Using the spin of an open shell in a 2-RDM bound: 7 electrons in 6 orbitals of the radical [CH2]N=C with its N–C3 bond stretched to 1.50 Å

The radical C₂H₄N (SMILES [CH2]N=C, with its heavy atoms numbered from the left), with its N–C3 bond stretched from 1.29 to 1.50 Å. Bond lengths in Å: C3–H7 1.08. We keep 7 electrons in 6 localized ROHF/6-31G* orbitals of the doublet, and freeze the other 16. Filled in the mean field: 1 = σ(C3–H7), 2 = sp(N), 3 = σ(N–C3). Half filled: 4 = p(C3). Empty: 5 = σ*(N–C3), 6 = σ*(C3–H7).

H = Σ h_pq E_pq + ½ Σ (pq|rs)(E_pq E_rs − δ_qr E_ps), where E_pq = a_p†a_q + b_p†b_q, and a and b annihilate up and down electrons. Our bounds are for this finite model, defined by these rounded integrals, with h_pq = h_qp, (pq|rs) = (qp|rs) = (rs|pq) and all others zero. Repulsion integrals under 12 were replaced by their mean field. All energies are in millihartree.
h11 = −3143, h22 = −3063, h33 = −3714, h44 = −2668, h55 = −2836, h66 = −2199, h12 = −36, h13 = −121, h14 = 1, h15 = 121, h16 = −326, h23 = −239, h24 = 29, h25 = −105, h26 = 1, h34 = 25, h35 = −69, h36 = −29, h45 = 5, h46 = −2, h56 = 62
(11|11) = 709, (11|22) = 265, (11|33) = 378, (11|44) = 457, (11|55) = 425, (11|66) = 648, (22|22) = 725, (22|33) = 510, (22|44) = 306, (22|55) = 497, (22|66) = 263, (33|33) = 736, (33|44) = 437, (33|55) = 666, (33|66) = 384, (44|44) = 502, (44|55) = 465, (44|66) = 444, (55|55) = 663, (55|66) = 427, (66|66) = 646
(14|14) = 41, (15|15) = 24, (16|16) = 155, (23|23) = 33, (24|24) = 16, (25|25) = 29, (34|34) = 24, (35|35) = 169, (36|36) = 14, (45|45) = 28, (46|46) = 25, (56|56) = 24
(11|23) = 15, (11|24) = −30, (11|25) = 16, (11|26) = 12, (11|35) = −88, (11|36) = 27, (22|15) = −27, (22|16) = 34, (22|23) = 37, (22|24) = 63, (22|26) = −25, (22|34) = −12, (22|35) = 134, (22|56) = −14, (33|13) = 15, (33|15) = −37, (33|16) = 86, (33|23) = 23, (33|25) = 33, (33|35) = 57, (33|36) = −12, (44|13) = 12, (44|16) = 99, (44|24) = −32, (44|25) = 18, (44|35) = −82, (55|13) = 13, (55|15) = −27, (55|16) = 102, (55|23) = 19, (55|25) = 29, (55|35) = 25, (66|16) = −12, (66|24) = −28, (66|25) = 17, (66|26) = 14, (66|35) = −90, (66|36) = 21
(13|15) = −14, (13|16) = 13, (14|34) = 15, (14|45) = −15, (14|46) = 28, (15|56) = 19, (16|35) = −35, (23|25) = 23, (23|35) = 12, (24|35) = 33, (26|35) = −12, (34|45) = −23, (36|56) = −16

How cheaply can we narrow the window on the energy E of the lowest doublet, and how much comes from its spin alone? The variational 2-RDM (two-electron reduced density matrix) lower bound, or bootstrap, is a semidefinite program. Its unknowns are the one- and two-body moments (expectation values), and it minimizes ⟨H⟩ under conditions that the true state meets. The moments that it finds, the minimizer, need not be those of any state. They can be taken real, and averaged over spin rotations. For an open shell, averaging over rotations makes the program smaller but the bound weaker. We start with the sum rules ⟨N⟩ = 7, ⟨E_pq N⟩ = 7⟨E_pq⟩ and ⟨S²⟩ = ¾, and with ⟨O†O⟩ ≥ 0 for every O that removes two electrons (the P condition), adds two (Q) or moves one (G). Our plan from the start is to take the state with Sz = S in place of the average over rotations. In the first step we compare that with some cheap conditions, and then we set a target for the gap. At each later step we try further conditions, going on to larger ones, up to a limit, if none gains much. We shortlist them by their results, and from that list keep the cheapest that meets the target, or else the cheapest that gains at least nine tenths as much as the best.

For orbital 1, say, α1 = a1†a1, β1 = b1†b1, α1′ = 1 − α1, n1 = E11, m1 = 2 − n1, q1 = n1 − 1, S1 is its spin, and z1, s1 and d1 project on zero, single and double occupation. A configuration lists the number of electrons in each orbital. The upper bound comes from a trial state, here the lowest doublet eigenvector, at −13509.387. Its main configurations, with their weights rounded down, are 222100 97.7%, 220120 0.81%, 022102 0.71%, 122101 0.22%, 221110 0.14%, 211210 0.11%. Numbers are computed in floating point unless they are called proved. Proved bounds are rounded outwards. Unproved energies and gains can be off by 1 in their last digit, as we round them so that they add up. Working uses the printed numbers, an expectation value given without working uses the unrounded moments, and a 0 may be a small number rounded.

Step 1. P, Q and G give −13515.626, which leaves a gap of 6.239. We show a few of the moments, rounded, in units of 10⁻⁴. We mostly pick ones that differ a lot from the trial state's, or that a test below depends on.
moment | meaning | trial state | minimizer
d6 | σ*(C3–H7) doubly occupied | 73 | 102
m1n5 | holes in σ(C3–H7) times electrons in σ*(N–C3) | 19 | 123
m1n6 | holes in σ(C3–H7) times electrons in σ*(C3–H7) | 321 | 414
n5n6 | electrons in σ*(N–C3) times electrons in σ*(C3–H7) | 13 | 138
S3·S6 | spin correlation of σ(N–C3) and σ*(C3–H7) | 0 | 5
S4·S6 | spin correlation of p(C3) and σ*(C3–H7) | −12 | 11
E61² | a pair from σ(C3–H7) to σ*(C3–H7) | −1694 | −1865
Against the trial state, the minimizer changes the terms of H that move no electrons by +6.34. Among the others, it saves most on moving a pair from σ(C3–H7) to σ*(C3–H7) (−2.66), then an electron from σ(N–C3) to σ*(N–C3) (−1.84), then a pair from σ(N–C3) to σ*(N–C3) (−1.68).

In this step we search separately for inequalities that involve the total spin, and reserve up to two numbered tests for them, even if other kinds of test promise more. To find the other numbered tests, we scan thousands of simple inequalities and equations at the minimizer, and pick a few that it breaks, favouring short ones with a large estimated gain.

(1) While σ*(C3–H7) holds one electron, the other orbitals have spin 0 or 1, to make ½ in all. Then S6·S = ½(S² + S6² − (S − S6)²) is ¾ or −¼. So S6·S ≤ ¾ s6.
⟨S6·S⟩ = ⟨¾ s6 + S1·S6 + S2·S6 + S3·S6 + S4·S6 + S5·S6⟩ = ¾(5) + (−1) + 0 + 5 + 11 + (−3) = 15.75
⟨¾ s6 − S6·S⟩ = ¾(5) − 15.75 = −12, which is impossible. The trial state gives 12.8. Mixing in 12/24.8 ≈ 48% of the trial state would repair it, so alone it can close at most that much of the gap.

Erdahl's T2 condition is ⟨O†O + OO†⟩ ≥ 0 for any sum O of products of a creator followed by two annihilators. The three-body terms cancel.
(2) This tests the amplitude for moving an electron from σ(C3–H7) to σ*(C3–H7) with the T2 operators u = b6†b4a6, v = a1†a4a6 and w = b6†b1a4, writing (u,v) for ⟨u†v + vu†⟩.
(u,u) = ⟨β4α6β6′ + β4′α6′β6⟩ = ⟨½ n6 − d6 − ⅔ S4·S6⟩ = ½(210) − 102 − ⅔(11) ≈ −4.3, which is already impossible
(v,v) = ⟨α1′α4α6 + α1α4′α6′⟩ = ⟨½ − ¼ m1 − ½ q4 − ¼ n6 + ¼ m1q4 + ¼ m1n6 + ¼ q4n6 − ⅓ S1·S4 − ⅓ S1·S6 + ⅓ S4·S6⟩ = 5000 − ¼(210) − ½(28) − ¼(210) + ¼(8) + ¼(414) + ¼(2) − ⅓(−10) − ⅓(−1) + ⅓(11) ≈ 4994
(w,w) = ⟨β1α4β6′ + β1′α4′β6⟩ = ⟨½ − ¼ m1 + ½ q4 − ¼ n6 − ¼ m1q4 + ¼ m1n6 − ¼ q4n6 − ⅓ S1·S4 − ⅓ S1·S6 + ⅓ S4·S6⟩ = 5000 − ¼(210) + ½(28) − ¼(210) − ¼(8) + ¼(414) − ¼(2) − ⅓(−10) − ⅓(−1) + ⅓(11) ≈ 5017
(u,v) = ⟨a4†b6†b4a1⟩ = ⟨⅙ E61 + ⅙ E61q4 + ⅓ E41E64⟩ = ⅙(−8) + ⅙(2) + ⅓(−870) = −291
(u,w) = ⟨a6†b4†b1a4⟩ = ⟨⅙ E61 + ⅙ E61q4 + ⅓ E41E64⟩ = ⅙(−8) + ⅙(2) + ⅓(−870) = −291
(v,w) = ⟨−a6†b6†b1a1⟩ = ⟨−½ E61²⟩ = −½(−1865) = 932.5
For O = 20u + v + w, (O,O) = 400(−4.3) + 4994 + 5017 + 40(−291) + 40(−291) + 2(932.5) = −13124, which is impossible. The trial state gives 4433.

(3) An odd number of electrons in σ(C3–H7), p(C3) and σ*(C3–H7) leaves a net spin. With Y = m1 − q4 − n6 and T = S1 + S4 − S6, Y + 2Tz is odd, so its square is at least 1, and averaging over rotations gives 3Y² + 4T² ≥ 3.
⟨Y²⟩ = ⟨1 + m1 + n6 + 2 z1 − s4 + 2 d6 − 2 m1q4 − 2 m1n6 + 2 q4n6⟩ = 10000 + 210 + 210 + 2(103) − 9968 + 2(102) − 2(8) − 2(414) + 2(2) = 22
⟨T²⟩ = ⟨¾ s1 + ¾ s4 + ¾ s6 + 2 S1·S4 − 2 S1·S6 − 2 S4·S6⟩ = ¾(5) + ¾(9968) + ¾(5) + 2(−10) − 2(−1) − 2(11) = 7443.5
⟨3Y² + 4T² − 3⟩ = 3(22) + 4(7443.5) − 30000 = −160, which is impossible. The trial state gives 220.

T1 is like T2, but for products of three annihilators. Braces limit O to some orbitals. Three sets in braces give the orbitals for each of O's three factors. Doublet or quartet limits O to that spin. We can ask that a few orbitals have a positive reduced density matrix, with only the electron numbers and spins that the other orbitals can complete. Its higher moments are new unknowns, shared with any other condition on those orbitals.
A condition's cost is its number of Lagrange multipliers: one for an equation or inequality, and r(r + 1)/2 for each spin block with r rows, which makes 2034 for P, Q and G. Its least eigenvalue is that of its matrix at the current minimizer, in the moments' units, with a row for each distinct product of operators. Its gain is the rise in the bound when we add it and solve again. A density matrix has a row for each allowed state. Higher moments are chosen to make the least eigenvalue as large as possible, even where kept conditions share them.
Instead of averaging over rotations, we can take the member |ψ⟩ of the multiplet with Sz = S. Its up and down moments are then separate unknowns, the sum rules say that N↑ − 4, N↓ − 3 and S₊ = Σ a_p†b_p annihilate it, and each block has one change in Sz instead of one spin.
To search for good orbitals for a type of condition, we estimate the gains of many choices, solve with up to three of the most promising, and list the best. Other candidates may just take the orbitals of a numbered test. In all we solve with 17 conditions, and list 9.
condition | cost | least eigenvalue | gain
(1) alone | 1 | – | 0.038
(1) for every choice of orbitals | 6 | – | 0.038
T2 on {4,6} | 39 | −12 | 0.038
T2 on {1,6}†{4}{1,6} | 46 | −64 | 1.592
density matrix of {1,4,6} | 104 | −5.3 | 1.706
(2) for every choice of orbitals | 120 | – | 0.662
T1 on {1,4,5,6} | 220 | −62 | 2.755
quartet T2 on {1,4,5,6} | 300 | −30 | 1.455
P, Q and G for Sz = S | 5772 | – | 4.704
Taking Sz = S gains most in this table, but we put a low cap on the others' cost. Adding all of T1 instead would gain 4.933 at a cost of 2695. As planned, we take Sz = S from now on, and the gap falls to 1.535. We set a target of 0.15.

Step 2. The unit is now 10⁻⁵.
moment | meaning | trial state | minimizer
m1n5 | holes in σ(C3–H7) times electrons in σ*(N–C3) | 193 | 1052
m1n6 | holes in σ(C3–H7) times electrons in σ*(C3–H7) | 3210 | 3409
α2 − β2 | spin density of sp(N) | 179 | 303
α4 − β4 | spin density of p(C3) | 99263 | 99156
E65² | a pair from σ*(N–C3) to σ*(C3–H7) | 255 | 764

The negative eigenvalues of the whole T1 matrix, over spin orbitals, add up to −3718 in those units, with most weight on products of the orbitals 156 (9%), 146 (8%), 166 (6%) and 134 (6%). Those of T2 add up to −19962, led by 3†16 (4%), 1†16 (4%), 5†16 (3%) and 6†16 (3%).

(4) This tests the amplitude for moving a pair from σ*(N–C3) to σ*(C3–H7) with the T1 operators u = b1a6b6 and v = b1a5b5.
(u,u) = ⟨β1α6β6 + β1′α6′β6′⟩ = ⟨β1′ − β1′α6 − β1′β6 + α6β6⟩ = 972 − 906 − 853 + 788 = 1
(v,v) = ⟨β1α5β5 + β1′α5′β5′⟩ = ⟨β1′ − β1′α5 − β1′β5 + α5β5⟩ = 972 − 292 − 302 + 955 = 1333
(u,v) = ⟨a6†b6†b5a5⟩ = 382
For O = 5u − v, (O,O) = 25(1) + 1333 − 10(382) = −2462, which is impossible. The trial state gives 1504. So alone it can close at most 2462/3966 ≈ 62% of the gap.

(5) In a doublet, the spins of σ(N–C3) and σ*(N–C3) are correlated equally along every axis, since 3 S3z S5z − S3·S5 has spin 2, which can't couple ½ to ½.
⟨3 S3z S5z − S3·S5⟩ = ⟨−½ α3′α5 + ½ β3′α5 + ½ α3′β5 + a3†b5†b3a5 − ½ β3′β5⟩ = −½(1022) + ½(985) + ½(859) + 68 − ½(1038) = −40, which is impossible.

(6) X = β4 + β6 − β1′ takes integer values, so X(X − 1) ≥ 0.
⟨½X(X − 1)⟩ = ⟨β1′ − β1′β4 − β1′β6 + β4β6⟩ = 972 − 289 − 853 + 145 = −25, which is impossible. The trial state gives 15.2. So alone it can close at most 25/40.2 ≈ 62% of the gap.

T2′ extends T2 by letting each of its two squares add its own single annihilators, on any of the same orbitals, to O. Spin-resolved P, Q and G count only the part of O|ψ⟩ whose spin equals its Sz = M ≥ 0. With O′ = [S₊, O] and O″ = [S₊, O′], its squared norm is ⟨O†O⟩ − ⟨O′†O′⟩/(2M + 2) + ⟨O″†O″⟩/(2(2M + 2)(2M + 3)). The quadrupole sum rules say that all two-body operators of spin 2 have zero expectation in a doublet.
We solve with 18 conditions, and list 12. From a long list like this one we also drop some at random, but never the best of all.
condition | cost | least eigenvalue | gain
(6) alone | 1 | – | 0.017
(4) alone | 1 | – | 0.166
(6) for every choice of orbitals | 20 | – | 0.017
T2 on {1,2} | 116 | 57 | 0.000
quadrupole sum rules | 120 | – | 0.337
T2′ on {1,2} | 216 | 18 | 0.000
density matrix of {1,5,6} | 218 | – | 0.597
T1 on {1,3,5,6} | 620 | −162 | 0.608
T2′ on {1,5,6}†{4}{1,6} | 744 | −98 | 0.193
spin-resolved P | 786 | −28 | 0.005
spin-resolved Q | 786 | −82 | 0.100
spin-resolved G | 3294 | −198 | 0.525
We keep the density matrix of {1,5,6}, and the gap falls to 0.938.

Step 3. The unit is now 10⁻⁴.
moment | meaning | trial state | minimizer
m1m3 | holes in σ(C3–H7) times holes in σ(N–C3) | 12 | 44
m2n6 | holes in sp(N) times electrons in σ*(C3–H7) | 2 | 31
α2 − β2 | spin density of sp(N) | 18 | 25
α4 − β4 | spin density of p(C3) | 9926 | 9914
E53 | an electron from σ(N–C3) to σ*(N–C3) | −38 | −35

The negative eigenvalues of T1 add up to −279, led by 134 (12%), 256 (8%), 156 (7%) and 146 (7%). Those of T2 add up to −1327, led by 5†14 (4%), 4†56 (4%), 6†34 (3%) and 6†14 (3%).

(7) In a doublet, the spins of sp(N) and p(C3) are correlated equally along every axis, since 3 S2z S4z − S2·S4 has spin 2, which can't couple ½ to ½.
⟨3 S2z S4z − S2·S4⟩ = ⟨−½ α2′α4 + ½ β2′α4 + ½ α2′β4 + a2†b4†b2a4 − ½ β2′β4⟩ = −½(6) + ½(23) + ½(1) + 1 − ½(27) = −3.5, which is impossible.

We solve with 15 conditions, and list 10.
condition | cost | least eigenvalue | gain
T1 on {2,3,5} | 92 | −2.3 | 0.023
T2 on {1,2} | 116 | 7.9 | 0.000
quadrupole sum rules | 120 | – | 0.223
T2′ on {1,2} | 216 | 1.6 | 0.000
T2′ on {3,5}†{1}{2,4} | 526 | −8.6 | 0.021
T1 on {1,3,5,6} | 620 | −9.6 | 0.114
T2 on {1,3,5,6}†{4}{1,6} | 672 | −8.0 | 0.086
spin-resolved P | 786 | −2.3 | 0.002
spin-resolved Q | 786 | −4.7 | 0.051
spin-resolved G | 3294 | −12 | 0.308
We keep spin-resolved G, and the gap falls to 0.630.

Step 4.
moment | meaning | trial state | minimizer
m1q4 | holes in σ(C3–H7) times excess electrons in p(C3) | 1 | 27
m3n5 | holes in σ(N–C3) times electrons in σ*(N–C3) | 369 | 379
α2 − β2 | spin density of sp(N) | 18 | 24
α4 − β4 | spin density of p(C3) | 9926 | 9916
E42E53 | electrons from sp(N) to p(C3) and from σ(N–C3) to σ*(N–C3) | −481 | −526
Against the trial state, the minimizer changes the terms of H that move no electrons by +1.37. Among the others, it saves most on moving two electrons from sp(N) and σ(N–C3) to p(C3) and σ*(N–C3) (−0.29), then two electrons from σ(C3–H7) and σ(N–C3) to σ*(N–C3) and σ*(C3–H7) (−0.23), then two electrons from sp(N) and σ(N–C3) to σ*(N–C3) and σ*(C3–H7) (−0.20).

The negative eigenvalues of T1 add up to −156, led by 256 (12%), 134 (12%), 146 (9%) and 156 (8%). Those of T2 add up to −737, led by 5†14 (4%), 1†26 (3%), 6†16 (3%) and 4†56 (3%).

(8) This tests the amplitude for moving a pair from sp(N) to σ(N–C3) with the T1 operators u = a3b3b5, v = a2b2b5, w = a1b1b5 and x = b1b3a5.
(u,u) = ⟨α3β3β5 + α3′β3′β5′⟩ = ⟨β5 + α3′β3′ − α3′β5 − β3′β5⟩ = 103 + 84 − 85 − 98 = 4
(v,v) = ⟨α2β2β5 + α2′β2′β5′⟩ = ⟨β5 + α2′β2′ − α2′β5 − β2′β5⟩ = 103 + 4 − 5 − 13 = 89
(w,w) = ⟨α1β1β5 + α1′β1′β5′⟩ = ⟨β5 + α1′β1′ − α1′β5 − β1′β5⟩ = 103 + 76 − 7 − 11 = 161
(x,x) = ⟨β1β3α5 + β1′β3′α5′⟩ = ⟨α5 + β1′β3′ − β1′α5 − β3′α5⟩ = 122 + 12 − 13 − 96 = 25
(u,v) = ⟨a3†b3†b2a2⟩ = 17
(u,w) = ⟨a3†b3†b1a1⟩ = 19
(u,x) = ⟨−a3†b5†b1a5⟩ = 3
(v,w) = ⟨a2†b2†b1a1⟩ = 0
(v,x) = 0
(w,x) = ⟨a5†b3†b5a1⟩ = −4
For O = 9u − 2v − w − x, (O,O) = 81(4) + 4(89) + 161 + 25 − 36(17) − 18(19) − 18(3) + 4(0) + 4(0) + 2(−4) = −150, which is impossible. The trial state gives 110.

(9) In a doublet, the spins of σ(C3–H7) and σ*(N–C3) are correlated equally along every axis, since 3 S1z S5z − S1·S5 has spin 2, which can't couple ½ to ½.
⟨3 S1z S5z − S1·S5⟩ = ⟨−½ α1′α5 + ½ β1′α5 + ½ α1′β5 + a1†b5†b1a5 − ½ β1′β5⟩ = −½(8.6) + ½(12.6) + ½(7.2) + (−1.1) − ½(10.9) = −0.95, which is impossible.

We solve with 23 conditions, and list 12.
condition | cost | least eigenvalue | gain
(8) with any coefficients | 10 | −1.8 | 0.014
T2 on {2,4}†{1,6}{1,6} | 116 | −4.4 | 0.005
quadrupole sum rules | 120 | – | 0.082
T1 on {1,2,3,5} | 620 | −2.3 | 0.047
T2′ on {1,2,3,4}†{1}{1,6} | 722 | −1.5 | 0.002
spin-resolved Q | 786 | −1.2 | 0.014
spin-resolved P | 786 | −1.2 | 0.002
density matrices of {1,2,6}, {1,3,5}, {1,3,6} and {1,4,6} | 872 | – | 0.154
T2′ on {1,3,6} | 1896 | −2.4 | 0.016
T2 on {2,4}†{3,5,6}{1,3,5,6} | 1962 | −8.1 | 0.048
T1 on {1,2,3,5,6} | 2660 | −6.6 | 0.244
T2 on {1,3,5,6}†{2,4}{1,4,6} | 4580 | −9.4 | 0.063
We keep T1 on {1,2,3,5,6}, and the gap falls to 0.386.

Step 5. The unit is now 10⁻⁵.
moment | meaning | trial state | minimizer
m1m2 | holes in σ(C3–H7) times holes in sp(N) | 8 | 217
m1q4 | holes in σ(C3–H7) times excess electrons in p(C3) | 6 | 179
α2 − β2 | spin density of sp(N) | 179 | 230
α4 − β4 | spin density of p(C3) | 99263 | 99180
E42E53 | electrons from sp(N) to p(C3) and from σ(N–C3) to σ*(N–C3) | −4809 | −5205

The negative eigenvalues of T1 add up to −966, led by 256 (17%), 134 (16%), 146 (9%) and 456 (5%). Those of T2 add up to −4763, led by 1†26 (4%), 1†25 (4%), 5†14 (4%) and 4†56 (4%).

(10) This tests the amplitude for moving two electrons from σ(C3–H7) and p(C3) to sp(N) and σ*(N–C3) with the T1 operators u = b1b4b6, v = b1b2b6, w = b2b5b6 and x = b1b3b4.
(u,u) = ⟨β1β4β6 + β1′β4′β6′⟩ = ⟨β1′ − β1′β4 − β1′β6 + β4β6⟩ = 6
(v,v) = ⟨β1β2β6 + β1′β2′β6′⟩ = ⟨β6 + β1′β2′ − β1′β6 − β2′β6⟩ = 15
(w,w) = ⟨β2β5β6 + β2′β5′β6′⟩ = ⟨β2′ − β2′β5 − β2′β6 + β5β6⟩ = 123
(x,x) = ⟨β1β3β4 + β1′β3′β4′⟩ = ⟨β4 + β1′β3′ − β1′β4 − β3′β4⟩ = 123
(u,v) = ⟨−b4†b2β1′ + b4†b2β6⟩ = 3
(u,w) = ⟨b2†b5†b4b1⟩ = 38
(u,x) = ⟨b6†b3β1′ − b6†b3β4⟩ = −14
(v,w) = ⟨b5†b1β2′ − b5†b1β6⟩ = −28
(v,x) = ⟨b2†b6†b4b3⟩ = 13
(w,x) = 0
For O = 5u − 3v − 2w + x, (O,O) = 25(6) + 9(15) + 4(123) + 123 − 30(3) − 20(38) + 10(−14) + 12(−28) − 6(13) − 4(0) = −504, which is impossible. The trial state gives 463. So alone it can close at most 504/967 ≈ 52% of the gap.

(11) In a doublet, the spins of σ(N–C3) and σ*(N–C3) are correlated equally along every axis, since S3·S5 − 3 S3z S5z has spin 2, which can't couple ½ to ½.
⟨S3·S5 − 3 S3z S5z⟩ = ⟨½ α3′α5 − ½ β3′α5 − ½ α3′β5 − a3†b5†b3a5 + ½ β3′β5⟩ = ½(995) − ½(949) − ½(842) − 88 + ½(967) = −2.5, which is impossible.

We solve with 15 conditions, and list 12.
condition | cost | least eigenvalue | gain
(10) alone | 1 | – | 0.003
(10) with any coefficients | 10 | −13 | 0.003
quadrupole sum rules | 120 | – | 0.054
spin-resolved P | 786 | −4.7 | 0.001
spin-resolved Q | 786 | −8.7 | 0.009
density matrices of {1,2,3}, {1,2,4}, {1,2,6} and {1,4,6} | 872 | – | 0.028
density matrices of {1,2,6}, {1,3,5}, {1,3,6} and {1,4,6} | 872 | – | 0.043
T2 on {1,6}†{2,4}{1,3,5} | 1488 | −47 | 0.011
T2′ on {1,3,5,6}†{1,6}{2,4} | 3932 | −65 | 0.039
all of T1 | 8610 | −83 | 0.179
T2′ on {1,2,4,5,6}†{1,6}{1,2,4,6} | 9770 | −93 | 0.039
T2 on {1,2,4,5,6}†{1,4,6}{1,2,4,6} | 12060 | −72 | 0.039
We keep all of T1, and the gap falls to 0.207.

Step 6.
moment | meaning | trial state | minimizer
m1n5 | holes in σ(C3–H7) times electrons in σ*(N–C3) | 193 | 297
n5n6 | electrons in σ*(N–C3) times electrons in σ*(C3–H7) | 125 | 232
α2 − β2 | spin density of sp(N) | 179 | 199
α4 − β4 | spin density of p(C3) | 99263 | 99230
E61E53 | electrons from σ(C3–H7) to σ*(C3–H7) and from σ(N–C3) to σ*(N–C3) | 5393 | 5609

The negative eigenvalues of T2 add up to −668, led by 1†16 (6%), 6†16 (5%), 5†35 (4%) and 3†35 (4%).

(12) In a doublet, the spins of σ*(N–C3) and σ*(C3–H7) are correlated equally along every axis, since S5·S6 − 3 S5z S6z has spin 2, which can't couple ½ to ½.
⟨S5·S6 − 3 S5z S6z⟩ = ⟨−½ α5α6 + ½ β5α6 + ½ α5β6 − a5†b6†b5a6 − ½ β5β6⟩ = −½(65) + ½(59) + ½(56) − 4 − ½(52) = −5, which is impossible.

condition | cost | least eigenvalue | gain
quadrupole sum rules | 120 | – | 0.030
spin-resolved P | 786 | −0.18 | 0.001
spin-resolved Q | 786 | −2.6 | 0.004
T2 on {1,2,3,4,5}†{1,4,5}{3,4,5} | 11030 | −6.2 | 0.006
T2 on {1,3,4,5,6}†{1,3,4,5}{1,3,4,5,6} | 31620 | −11 | 0.023
T2 on {1,2,3,5,6}†{2,3,4,5,6}{1,2,3,4,5,6} | 68450 | −18 | 0.125
We keep T2 on {1,2,3,5,6}†{2,3,4,5,6}{1,2,3,4,5,6}, and the gap falls to 0.082.

That meets the target. All three spin-resolved conditions and the quadrupole sum rules, in place of our additions, would leave 0.929. Leaving out each addition in turn would lose 0.000, 0.005, 0.000, 0.013 and 0.125. So all of T1, the costliest that the target can spare, could now be dropped, which would save 8610 and leave a gap of 0.095. For comparison, P, Q and G for Sz = S would leave 0.266 with all of T1 at a cost of 8610, or 0.011 with all of T2′ at a cost of 109632.

For the conditions that we kept, the Lagrange multipliers write H as a constant plus terms with nonnegative expectation values (a sum-of-squares certificate, too long to print). Rounding them and the trial state, checking in exact arithmetic and rounding the result outwards proves −13509.470 ≤ E ≤ −13509.387.
Evaluating the certificate in the trial state shows where the remaining gap is, rounded so as to add up: 0.001 in P, 0.006 in Q, 0.004 in G, 0.021 in spin-resolved G, 0.012 in all of T1 and 0.038 in T2 on {1,2,3,5,6}†{2,3,4,5,6}{1,2,3,4,5,6}. The other conditions have under 0.001 each.